Three-spin clusters in a Heisenberg magnet on a graph of five sites and seven bonds

Site i has spin sᵢ and spin vector Sᵢ (ħ = 1). Enclose the lowest eigenvalue E₀ of
  (a) H = 3S₁·S₂ + 3S₁·S₃ + 3S₁·S₄ + 3S₂·S₅ + S₃·S₄ + 3S₃·S₅ + 3S₄·S₅, with all spins 1/2
  (b) H = 2S₁·S₂ + 2S₁·S₃ + 2S₁·S₄ + 2S₂·S₅ + S₃·S₄ + 2S₃·S₅ + 2S₄·S₅, with all spins 1/2
  (c) H = 4S₁·S₂ − S₁·S₃ − S₁·S₄ + 4S₂·S₅ + S₃·S₄ − S₃·S₅ − S₄·S₅, with all spins 1/2
  (d) H = S₁·S₂ + S₁·S₃ + S₁·S₄ + S₂·S₅ + S₃·S₄ + S₃·S₅ + S₄·S₅, with all spins 1/2

Bounds are rounded outwards (lower ones down, upper ones up). Percentages come from the rounded numbers as printed.

(a) Giving each term its own lowest eigenvalue, E₀ ≥ −57/4. On the doublets of three spins ½, the swaps 2Sᵢ·Sⱼ + ½ act as reflections in mirrors 60° apart. So a cluster with couplings u, v, w has the levels −(u + v + w)/4 ± R/2, with R² = u² + v² + w² − uv − uw − vw, and a quartet at (u + v + w)/4. Split H into these parts:
  3S₁·S₂ + 3S₂·S₅ has R² = 9 + 9 − 9 = 9, minimum −3
  3S₁·S₃ + 3S₁·S₄ + S₃·S₄ has R² = 9 + 9 + 1 − 9 − 3 − 3 = 4, minimum −11/4
  3S₃·S₅ + 3S₄·S₅ has R² = 9, minimum −3
So E₀ ≥ −35/4 = −8.75.

For an upper bound, take the state with
  S₁ + S₅ (spin 1) and S₂ + S₃ + S₄ (spin 3/2) coupled to spin 1/2 up, with scalar product −5/2 and ⟨S₁ᶻ⟩ = ⟨S₅ᶻ⟩ = −1/6, ⟨S₂ᶻ⟩ = ⟨S₃ᶻ⟩ = ⟨S₄ᶻ⟩ = 5/18
In a group of sites at its largest spin p, Sᵢ acts as sᵢ/p times the group's spin, and an inner bond gives sᵢsⱼ. The moments follow from a rule: if spins p and q are coupled to total spin S with Sᶻ = S, the first has the mean z component [S(S+1) + p(p+1) − q(q+1)]/(2S + 2). This gives ⟨H⟩ = 3·(−5/12) + 3·(−5/12) + 3·(−5/12) + 3·(−5/12) + 1/4 + 3·(−5/12) + 3·(−5/12) = −29/4 = −7.25.

Hence −8.75 ≤ E₀ ≤ −7.25, a gap of 21% of the trial energy's depth below the spectrum's mean (at 0). Numerically (uncertified) E₀ ≈ −7.2500, so the lower bound has all of the slack.

(b) Term by term, E₀ ≥ −39/4. Split H into these parts:
  2S₁·S₂ + 2S₂·S₅ has R² = 4 + 4 − 4 = 4, minimum −2
  2S₁·S₃ + 2S₁·S₄ + S₃·S₄ has R² = 4 + 4 + 1 − 4 − 2 − 2 = 1, minimum −7/4
  2S₃·S₅ + 2S₄·S₅ has R² = 4, minimum −2
So E₀ ≥ −23/4 = −5.75.

For an upper bound, take the state with
  S₂ + S₃ + S₄ (spin 3/2) and S₁ + S₅ (spin 1) coupled to spin 1/2 up, with scalar product −5/2 and ⟨S₁ᶻ⟩ = ⟨S₅ᶻ⟩ = −1/6, ⟨S₂ᶻ⟩ = ⟨S₃ᶻ⟩ = ⟨S₄ᶻ⟩ = 5/18
This gives ⟨H⟩ = 2·(−5/12) + 2·(−5/12) + 2·(−5/12) + 2·(−5/12) + 1/4 + 2·(−5/12) + 2·(−5/12) = −19/4 = −4.75.

Hence −5.75 ≤ E₀ ≤ −4.75, a gap of 21% of the trial energy's depth below the spectrum's mean (at 0). Numerically E₀ ≈ −4.7500, so the lower bound has all of the slack.

(c) Term by term, E₀ ≥ −31/4. Split H into these parts:
  −(1/4)S₁·S₃ ≥ −1/16
  −(1/4)S₃·S₅ ≥ −1/16
  4S₁·S₂ + 4S₂·S₅ has R² = 16 + 16 − 16 = 16, minimum −4
  −(3/4)S₁·S₃ − S₁·S₄ + (1/2)S₃·S₄ has R² = 9/16 + 1 + 1/4 − 3/4 + 3/8 + 1/2 = 31/16, minimum 5/16 − √31/8
  (1/2)S₃·S₄ − (3/4)S₃·S₅ − S₄·S₅ has R² = 1/4 + 9/16 + 1 + 3/8 + 1/2 − 3/4 = 31/16, minimum 5/16 − √31/8
The shared terms add up: −1/4 − 3/4 = −1 for S₁·S₃, S₃·S₅; 1/2 + 1/2 = 1 for S₃·S₄. So E₀ ≥ −7/2 − √31/4 ≥ −4.8920.

For an upper bound, take the state with
  S₁ + S₅ (spin 1) and S₂ coupled to spin 1/2 up, with scalar product −1 and ⟨S₁ᶻ⟩ = ⟨S₅ᶻ⟩ = 1/3, ⟨S₂ᶻ⟩ = −1/6
  the singlet S₃·S₄ = −3/4
A bond between separate factors of the state gives ⟨Sᵢᶻ⟩⟨Sⱼᶻ⟩. This gives ⟨H⟩ = 4·(−1/2) + 4·(−1/2) − 3/4 = −19/4 = −4.75.

Hence −4.8920 ≤ E₀ ≤ −4.75, a gap of 3.0% of the trial energy's depth below the spectrum's mean (at 0). Numerically E₀ ≈ −4.7500, so the lower bound has all of the slack.

(d) Term by term, E₀ ≥ −21/4. Split H into these parts:
  S₁·S₂ + S₂·S₅ has R² = 1 + 1 − 1 = 1, minimum −1
  S₁·S₃ + S₁·S₄ + S₃·S₄ has R² = 1 + 1 + 1 − 1 − 1 − 1 = 0, minimum −3/4
  S₃·S₅ + S₄·S₅ has R² = 1, minimum −1
So E₀ ≥ −11/4 = −2.75.

For an upper bound, take the state with
  S₂ + S₃ + S₄ (spin 3/2) and S₁ + S₅ (spin 1) coupled to spin 1/2 up, with scalar product −5/2 and ⟨S₁ᶻ⟩ = ⟨S₅ᶻ⟩ = −1/6, ⟨S₂ᶻ⟩ = ⟨S₃ᶻ⟩ = ⟨S₄ᶻ⟩ = 5/18
This gives ⟨H⟩ = −5/12 − 5/12 − 5/12 − 5/12 + 1/4 − 5/12 − 5/12 = −9/4 = −2.25.

Hence −2.75 ≤ E₀ ≤ −2.25, a gap of 22% of the trial energy's depth below the spectrum's mean (at 0). Numerically E₀ ≈ −2.2500, so the lower bound has all of the slack.